Casimir bounds for Fe₃Mn as a centred triangle

Site 1 is Mn²⁺ (s = 5/2); sites 2, 3, 4 are Fe³⁺ (s = 5/2). H = Σ J Sᵢ·Sⱼ over 6 bonds (model values, cm⁻¹):
J = 50 on 2–3, 2–4, 3–4
J = 10 on 1–2, 1–3, 1–4
Bound E₀, the lowest of its 1296 energies, by splitting H into solvable pieces.

Bounds are rounded outwards (lower ones down, upper ones up). Gaps come from the printed bounds.

If H is a sum of pieces, E₀ is at least the sum of their lowest eigenvalues. S(A) sums the spins on the sites A, so S(A)² = Σ s(s+1) + 2Σ Sᵢ·Sⱼ. Two such spins of sizes a and b, coupled to c (written a ⊗ b → c), have S(A)·S(B) = [c(c+1) − a(a+1) − b(b+1)]/2. Images are under the 6 symmetries generated by (3 4) and (2 3).

Minimizing each bond, E₀ ≥ −3×10×(5/2)×(5/2 + 1) − 3×50×(5/2)×(5/2 + 1) = −1575. That would need S₁·S(2,3,4) = −3×8.75 = −26.25, below its minimum −21.25.

A star is a site with some of its neighbours. A linear program shares the couplings among stars:
  10 S₂·S(1,3,4) ≥ −10×(5/2)×(15/2 + 1) = −212.5; likewise S₃·S(1,2,4) and S₄·S(1,2,3)
  15 S₂·S(3,4) ≥ −15×(5/2)×(5 + 1) = −225; likewise S₃·S(2,4) and S₄·S(2,3)
Pairs in several pieces get their full J: 2×15 + 2×10 = 50 on 2–3 (and pairs equivalent by symmetry). So E₀ ≥ −3×212.5 − 3×225 = −1312.5. No weights do better: ⟨Sᵢ·Sⱼ⟩ = −6.25 on 1–2, 1–3, 1–4; −7.5 on 2–3, 2–4, 3–4 obeys all such inequalities at this energy. But it makes S(1,2,3,4)² = 35 + 2×(−3×6.25 − 3×7.5) = −47.5, below its minimum 0.

Adding triangles and tetrahedra:
  5 S(1,2,3,4)² ≥ 0
  20 S(2,3,4)² ≥ 20×(1/2)×(3/2) = 15
Pairs in several pieces get their full J: 40 + 10 = 50 on 2–3. Subtract the squares' s(s+1) terms, 80×8.75 = 700. So E₀ ≥ 15 − 700 = −685. Bicliques such as S(1,2)·S(3,4) gain nothing.

S(A)², S(B)² and S(A)·S(B) commute, so mixed pieces are solvable too, bonded or not:
  10 S₁·S(2,3,4) + 25 S(2,3,4)² is least at 5/2 ⊗ 1/2 → 2: 10×(−1.75) + 25×0.75 = 1.25
Subtract the squares' s(s+1) terms, 75×8.75 = 656.25. So E₀ ≥ 1.25 − 656.25 = −655.

Any state's mean energy bounds E₀ from above. A collinear state with 2, 3 down frustrates 1–4, 2–3 and gives −2×312.5 − 2×62.5 + 62.5 + 312.5 = −375. In a coupled state Sᵢ acts as gᵢS(A) (projection theorem), with g = 1 at first. Joining A to B adds the energy K times the product S(A)·S(B), where K = Σ J gᵢgⱼ over the bonds between them:
  S₂ with S₃, 5/2 ⊗ 5/2 → 3: product (12 − 8.75 − 8.75)/2 = −2.75, K = 50, energy −137.5; g scales by 1/2 and 1/2.
  S(2,3) with S₄, 3 ⊗ 5/2 → 1/2: product (0.75 − 12 − 8.75)/2 = −10, K = 2×50×(1/2) = 50, energy −500; g scales by (12 − 10)/0.75 = 8/3 and −5/3.
  S₁ with S(2,3,4), 5/2 ⊗ 1/2 → 2: product (6 − 8.75 − 0.75)/2 = −1.75, K = 2×10×(4/3) + 10×(−5/3) = 10, energy −17.5.
So E₀ ≤ −137.5 − 500 − 17.5 = −655, with S = 2.

method | certified E₀ | relative gap to −655.00
6 bonds | ≥ −1575.00 | 140%
+ 16 stars | ≥ −1312.50 | 100%
+ 5 triangles and tetrahedra | ≥ −685.00 | 4.6%
+ 3 bicliques | ≥ −685.00 | 4.6%
1 piece as above | ≥ −655.00 | 0
SDP, ⟨O†O⟩ ≥ 0 for O linear in the spins (2 moments, <0.1 s) | ≥ −665.01 | 1.5%
SDP, O quadratic (8 moments, <0.1 s) | ≥ −657.26 | 0.35%
collinear | ≤ −375.00 | 43%
coupled | ≤ −655.00 | 0

The bounds meet: E₀ = −655 cm⁻¹ exactly, and the coupled state minimizes every piece of the last split at once.